Two-sided bounds on the ionization energies of SSO

SSO lies in the yz plane, with z pointing from S′ to O and S on the +y side. It has S–S′ = 1.92 Å, S′–O = 1.48 Å and ∠SS′O = 118°. Ĥ is the Coulomb Hamiltonian of 8 electrons (32 more are frozen) in 7 orbitals: 3a″² 15a′² 4a″² 16a′² of Hartree–Fock (RHF) in cc-pVDZ, and the span of their 3 most occupied MP2 natural virtuals. Its rounded integrals define a finite-basis problem, not the continuum one. Energies are in eV, with totals counted from E(RHF) = −869.845 Eh. The Fock levels are 3a″ −16.35, 15a′ −12.34 (45% on O), 4a″ −11.08 (64% on S), 16a′ −10.88 (87% on S), 5a″ 0.85 (46% on S′), 17a′ 8.62 (49% on S) and 18a′ 9.55. Percentages are uncertified weights of orbitals on atoms and, below, of vectors in excitations i → a of the RHF determinant (only the largest are listed).

ψ is the lowest of 254 ¹A′ states (in Cs). Bound the vertical ionization energies I₁ ≤ I₂ ≤ …, counted within each symmetry, to ²A′ and ²A″ states of SSO⁺ in the same orbitals, with trial spaces of up to n + 1 holes and n particles (1h, 2h1p, …) and sharp floors under higher levels. Bounds are rounded outwards. Widths are taken from the printed bounds; other table entries, intermediate steps and diagnostics use unrounded values.

As exceptions, the intervals for I + ε and comparisons between bounds come from the printed numbers. In the tables, the Ritz value θ₁ is an upper bound, and so is rounded up.

A converged Temple bound fixes ψ's energy at −1.9520. Counted from there, Ritz values θ_j are upper bounds on I_j. Let W be the Gram matrix of their residuals, with W₁₁ = σ₁². Let β_m be level m + 1, rounded down after an untimed diagonalization and proved by a Cholesky factorization, so that I_(m+1) ≥ β_m. If θ_m < β_m, the eigenvalues of the m×m matrix θ_j δ_jk − W_jk/√((β_m − θ_j)(β_m − θ_k)) are lower bounds on I₁ to I_m (Lehmann; Temple for m = 1).

²A′ has 392 states, beginning with 89% 16a′ hole, 90% 15a′ hole, 75% 4a″ 16a′ → 5a″ and 90% 15a′ 4a″ → 5a″, and β₁ = 12.30, β₂ = 14.70 and β₃ = 16.23. The bare 16a′ hole has θ = 10.883 + 1.952, and 23% of its variance is from 2h1p terms; its largest part is 23% 15a′ 4a″ 16a′ → 5a″ 17a′. At 3h2p, θ₁ = 10.707, θ₂ = 12.416, W₁₁ = 6.251, W₂₂ = 4.314 and |W₁₂| = 0.4106. Temple gives I₁ ≥ 10.707 − 6.251/(12.30 − 10.707) ≈ 6.78. For m = 2 the diagonal is 10.707 − 6.251/3.993 = 9.14 and 12.416 − 4.314/2.284 = 10.53, and the coupling 0.4106/√(3.993×2.284) = 0.136, so I₁ ≥ 9.12 and I₂ ≥ 10.54.
space | size | ms | θ₁ | σ₁ | I₁ ≥ (m = 1) | I₁ ≥ (m = 2) | I₁ ≥ (m = 3) | I₂ without β₁
1h | 2 | 1 | 12.84 | 7.48 | – | −103 | – | [−17.16, 14.29]
2h1p | 26 | 2 | 12.04 | 6.03 | −127 | −15.20 | −3.75 | [1.54, 13.62]
3h2p | 122 | 3 | 10.71 | 2.50 | 6.78 | 9.12 | 9.52 | [10.54, 12.42]
4h3p | 270 | 5 | 10.58 | 1.15 | 9.80 | 10.24 | 10.33 | [11.96, 12.34]
5h4p | 366 | 15 | 10.548 | 0.308 | 10.493 | 10.524 | 10.530 | [12.294, 12.307]
6h5p | 390 | 14 | 10.5457 | 0.0229 | 10.5453 | 10.5455 | 10.5455 | [12.3051, 12.3053]
At 3h2p, m = 3 is 3.3 times as tight as Temple.

²A″ has 392 states, beginning with 89% 4a″ hole, 57% 3a″ hole, 60% 15a′ 16a′ → 5a″ and 83% 15a′ 16a′ → 5a″, and β₁ = 13.86, β₂ = 15.54 and β₃ = 16.00. The bare 4a″ hole has θ = 11.078 + 1.952, and 33% of its variance is from 2h1p terms; its largest part is 14% 3a″² 4a″ → 5a″². At 3h2p, Temple gives I₁ ≥ 11.032 − 2.109²/(13.86 − 11.032) ≈ 9.45.
space | size | ms | θ₁ | σ₁ | I₁ ≥ (m = 1) | I₁ ≥ (m = 2) | I₁ ≥ (m = 3) | I₂ without β₁
1h | 2 | 1 | 13.03 | 7.06 | −47.02 | – | – | ≤ 18.30
2h1p | 26 | 1 | 12.11 | 5.59 | −5.74 | −57.24 | – | [3.47, 15.11]
3h2p | 122 | 3 | 11.04 | 2.11 | 9.45 | 7.74 | −6.08 | [10.11, 14.12]
4h3p | 270 | 7 | 10.97 | 1.22 | 10.44 | 10.63 | 10.66 | [12.90, 13.92]
5h4p | 366 | 10 | 10.935 | 0.294 | 10.905 | 10.916 | 10.917 | [13.780, 13.872]
6h5p | 390 | 15 | 10.9337 | 0.101 | 10.9301 | 10.9314 | 10.9316 | [13.858, 13.869]
At 6h5p, m = 3 is 1.7 times as tight as Temple. At 3h2p, m = 3 is 11 times looser than Temple.

The best bounds, including those from β, compare with Koopmans' theorem (ε is the Fock level, as rounded) as follows, for the distinct tabulated levels enclosed to within 2 eV:
state | largest part | I | width/I | Koopmans' −ε | I + ε
1 ²A′ | 89% 16a′ hole | [10.5455, 10.5457] | 0.0019% | 10.88 | [−0.3345, −0.3343]
1 ²A″ | 89% 4a″ hole | [10.9316, 10.9337] | 0.019% | 11.08 | [−0.1484, −0.1463]
2 ²A′ | 90% 15a′ hole | [12.3051, 12.3053] | 0.0016% | 12.34 | [−0.0349, −0.0347]
2 ²A″ | 57% 3a″ hole | [13.86, 13.869] | 0.065% | 16.35 | [−2.490, −2.481]